Bounds on the lowest ²B₂ and ⁴B₂ levels of Li₃⁶⁺ (isosceles triangle with apex angle 90°, R = 0.8 bohr)

Three electrons move in the continuum around fixed nuclei: Li(1) and Li(3) are each a distance R from Li(2), at an angle of 90°, where R = 0.8. In atomic units Ĥ = h₁ + h₂ + h₃ + 1/r₁₂ + 1/r₁₃ + 1/r₂₃, with h = −∇²/2 − 3/r_Li(1) − 3/r_Li(2) − 3/r_Li(3). Energies omit the nuclear repulsion, 2·9/0.8 + 9/1.1314 ≈ 30.455. The point group is C2v, with Li(1) at (0, 0.57, −0.19), Li(2) at (0, 0, 0.38) and Li(3) at (0, −0.57, −0.19). In each of the sectors ²B₂ (transforming like y) and ⁴B₂, the levels are E₀ ≤ E₁ ≤ …, with each multiplet counted once. Enclose E₀.

Bounds are rounded outwards (lower ones and ρ down, upper ones up). Percentage gaps come from the printed numbers.

The simplest bound unites the centres. With the hydrogen-like g_A = −∇²/2 − 9/r_A, h = (1/3)g_Li(1) + (1/3)g_Li(2) + (1/3)g_Li(3), so dropping the repulsion and filling each g's shells gives at least −91.125 for doublets (1s² 2s) and −60.75 for quartets (1s 2s 2p). The states of h below −1.97 are counted by the eigenvalues above 1 of its Birman–Schwinger kernel. Expanding that in 1950 Sturmians, with a bound on the rest, shows that eigenvalue number 30 is at most 0.967, so there are only 29: 12×a₁ + 7×b₂ + 7×b₁ + 3×a₂. Gaussian orbitals |i⟩ approximate those, and 5×a₁ + 3×b₂ + a₂ + 2×b₁ more allow for correlation. Bounds on their residuals prove h ≥ Σ eᵢ|i⟩⟨i| − 1.97(1 − P), where P projects on all 40. These are the main ones used below, with their radius about the centre of charge, their mean inverse distance from each kind of centre (which shows where they sit) and their e:

orbital | √⟨r²⟩ | ⟨1/r_Li(1)⟩ | ⟨1/r_Li(2)⟩ | e
1a₁ | 0.579 | 1.70 | 2.50 | −12.920
1b₂ | 0.763 | 2.18 | 1.27 | −9.950
2a₁ | 0.761 | 1.59 | 2.28 | −8.804
1b₁ | 0.953 | 1.09 | 1.25 | −6.543
3a₁ | 1.2 | 1.05 | 1.16 | −5.536
4a₁ | 1.3 | 1.05 | 0.86 | −4.970
2b₂ | 1.2 | 1.01 | 1.09 | −4.762
1a₂ | 1.3 | 0.92 | 0.85 | −4.305
3b₂ | 1.7 | 0.85 | 0.70 | −4.105
5a₁ | 1.4 | 0.82 | 0.94 | −4.066

Without repulsion a configuration has its bare energy, the sum of its e. Bazley's projection restores part of the repulsion: by Cauchy–Schwarz, 1/r₁₂ is at least the operator that is (Q r₁₂ Q)⁻¹ on a set Q of orbital pairs and 0 elsewhere. One use of it is to split Ĥ into pairs, as half the sum of hᵢ + hⱼ + 2/rᵢⱼ. Each term is then above −20.812 (³B₂) as a triplet and −22.777 (¹A₁) as a singlet. That gives (3/4)(−20.812 − 22.777) ≥ −32.692 for doublets, which have on average 3/2 pairs of each kind, and (3/2)(−20.812) ≥ −31.218 for quartets, whose three pairs are all triplets. With the three projected repulsions kept together, a state with an electron outside P is only known to lie above the other two electrons' bound plus that electron's −1.97. That is a ceiling on the bounds, at −24.246 − 1.97 = −26.216 for doublets and −21.826 − 1.97 = −23.796 for quartets. With all pairs in Q, the sectors with the lowest bounds are:

sector | lowest configuration | bare | configurations | E₀ ≥
²B₂ | (1a₁)² 1b₂ | −12.920 − 12.920 − 9.950 = −35.790 | 5414 | −31.853
²A₁ | (1a₁)² 2a₁ | −12.920 − 12.920 − 8.804 = −34.644 | 5701 | −30.637
²B₁ | (1a₁)² 1b₁ | −12.920 − 12.920 − 6.543 = −32.383 | 5245 | −28.734
²A₂ | (1a₁)² 1a₂ | −12.920 − 12.920 − 4.305 = −30.145 | 4960 | −27.023
⁴B₂ | 1a₁ 1b₂ 2a₁ | −12.920 − 9.950 − 8.804 = −31.674 | 2512 | −28.542
⁴A₂ | 1a₁ 1b₂ 1b₁ | −12.920 − 9.950 − 6.543 = −29.413 | 2402 | −26.430
⁴B₁ | 1a₁ 2a₁ 1b₁ | −12.920 − 8.804 − 6.543 = −28.267 | 2447 | −25.222
⁴A₁ | 1a₁ 1b₂ 2b₂ | −12.920 − 9.950 − 4.762 = −27.632 | 2519 | −24.963

The next bare energies in ²B₂ are 1a₁ 1b₂ 2a₁ at −31.674, (1a₁)² 2b₂ at −30.602 and (1a₁)² 3b₂ at −29.945. The next bare energies in ⁴B₂ are 1a₁ 1b₂ 3a₁ at −28.406, 1a₁ 1b₂ 4a₁ at −27.840 and 1a₁ 1b₂ 5a₁ at −26.936. With Q limited to pairs of the lowest orbitals (33 s in all), the ceiling and the first two levels' bounds are:

orbitals | ²B₂ ceiling | E₀ ≥ | E₁ ≥ | ⁴B₂ ceiling | E₀ ≥ | E₁ ≥
2 | −26.416 | −32.282 | −30.725 | −23.890 | −30.725 | −27.457
3 | −26.371 | −32.209 | −29.164 | −23.883 | −28.801 | −27.450
4 | −26.364 | −32.202 | −29.157 | −23.883 | −28.801 | −27.450
6 | −26.327 | −32.123 | −29.120 | −23.857 | −28.757 | −25.954
9 | −26.321 | −32.076 | −28.230 | −23.843 | −28.713 | −25.940
13 | −26.312 | −32.065 | −28.192 | −23.841 | −28.690 | −25.825
29 | −26.297 | −32.028 | −28.147 | −23.831 | −28.660 | −25.777
34 | −26.256 | −31.948 | −28.058 | −23.813 | −28.605 | −25.718
40 | −26.216 | −31.853 | −27.947 | −23.796 | −28.542 | −25.675

For a normalized ψ of K symmetrized correlated Gaussians, λ = ⟨Ĥ⟩ is an upper bound and r = (Ĥ − λ)ψ is the residual. If λ < ρ ≤ E₁, then (Ĥ − E₀)(Ĥ − ρ) ≥ 0, which gives Temple's E₀ ≥ λ − ‖r‖²/(ρ − λ). Even with half its kinetic energy, h is certified to stay above −17.7. So with T the electrons' kinetic energy and any s > 0, Ĥ + c ≥ (T + s)/2 for c = 53.1 + s/2. Dividing the product by Ĥ + c discounts the residual's short wavelengths, and gives the weighted bound E₀ ≥ λ − μ(ρ + c)/(ρ − λ) for a certified μ ≥ 2⟨r|(T + s)⁻¹|r⟩. Both norms are rounded up far enough to cover the rounding of λ.

²B₂ has ρ = −27.947, s = 10 and c = 58.1:

K | λ | ‖r‖² | μ | Temple's bound | weighted bound | seconds
2 | −30.751 | 84.8 | 1.54 | −61.0 | −47.312 | 0.2
4 | −31.257 | 65.1 | 0.641 | −51.0 | −37.097 | 0.5
8 | −31.496 | 54.2 | 0.334 | −46.8 | −34.334 | 1.1
16 | −31.610 | 36.8 | 0.154 | −41.7 | −32.878 | 2.2
32 | −31.668 | 23.6 | 0.0512 | −38.02 | −32.083 | 6.5
64 | −31.687 | 13.5 | 0.0151 | −35.30 | −31.809 | 21
128 | −31.6923 | 7.16 | 0.00375 | −33.61 | −31.7225 | 74

In the last row ρ − λ = 3.7453, so the weighted bound subtracts 0.00375·30.153/3.7453 ≤ 0.0302.

⁴B₂ has ρ = −25.675, s = 10 and c = 58.1:

K | λ | ‖r‖² | μ | Temple's bound | weighted bound | seconds
2 | −27.494 | 91.3 | 1.43 | −77.7 | −52.985 | 0.2
4 | −28.099 | 65.1 | 0.516 | −55.0 | −35.002 | 0.4
8 | −28.334 | 54.8 | 0.256 | −49.0 | −31.456 | 1
16 | −28.426 | 34.6 | 0.0962 | −41.1 | −29.560 | 2.6
32 | −28.464 | 19.0 | 0.0291 | −35.28 | −28.803 | 6.6
64 | −28.4758 | 10.5 | 0.00796 | −32.23 | −28.5680 | 19
128 | −28.4785 | 5.45 | 0.00183 | −30.43 | −28.4997 | 75

In the last row ρ − λ = 2.8035, so the weighted bound subtracts 0.00183·32.425/2.8035 ≤ 0.0212.

Here are the lower bounds together. In brackets is each one's gap to the best upper bound, relative to the ionization energy (the ion's ground energy, from a separate trial function, less this level's upper bound: −24.161 + 31.692 = 7.531 for ²B₂) and the mean electron repulsion (3.092 for ⁴B₂).

method | ²B₂ | ⁴B₂
united centres | −91.125 (789%) | −60.75 (1044%)
bare | −35.790 (54%) | −31.674 (103%)
pairs | −32.692 (13%) | −31.218 (89%)
Bazley, 40 orbitals | −31.853 (2.1%) | −28.542 (2.1%)
Temple | −33.61 (25%) | −30.43 (63%)
weighted | −31.7225 (0.40%) | −28.4997 (0.69%)
E₀ ∈ | [−31.7225, −31.6923] | [−28.4997, −28.4785]

⁴B₂ − ²B₂ is in [3.1926, 3.2440], and the first row whose bound on ⁴B₂ proves that order is "bare". Adding at least 30.454 for the centres puts ²B₂ above −1.269, at least 12.231 above separated ground-state Li²⁺ + Li²⁺ + Li²⁺ (−9/2 − 9/2 − 9/2 = −13.5). Adding at least 30.454 for the centres puts ⁴B₂ above 1.954, at least 15.454 above separated ground-state Li²⁺ + Li²⁺ + Li²⁺. The lowest doublet is ²B₂, as the same methods give ²A₁ ≥ −30.637, ²B₁ ≥ −28.734 and ²A₂ ≥ −27.023. The lowest quartet is ⁴B₂, as the same methods give ⁴A₂ ≥ −26.430, ⁴B₁ ≥ −25.222 and ⁴A₁ ≥ −24.963. The last trial functions have these means, which are not bounds (Σ runs over the electrons or their pairs, and equivalent centres are averaged):

state | kinetic energy | r₁₂ | Σ1/rᵢⱼ | Σ1/r_Li(1) | Σ1/r_Li(2)
²B₂ | 15.096 | 0.967 | 3.880 | 5.485 | 5.919
⁴B₂ | 18.150 | 1.10 | 3.092 | 5.360 | 5.853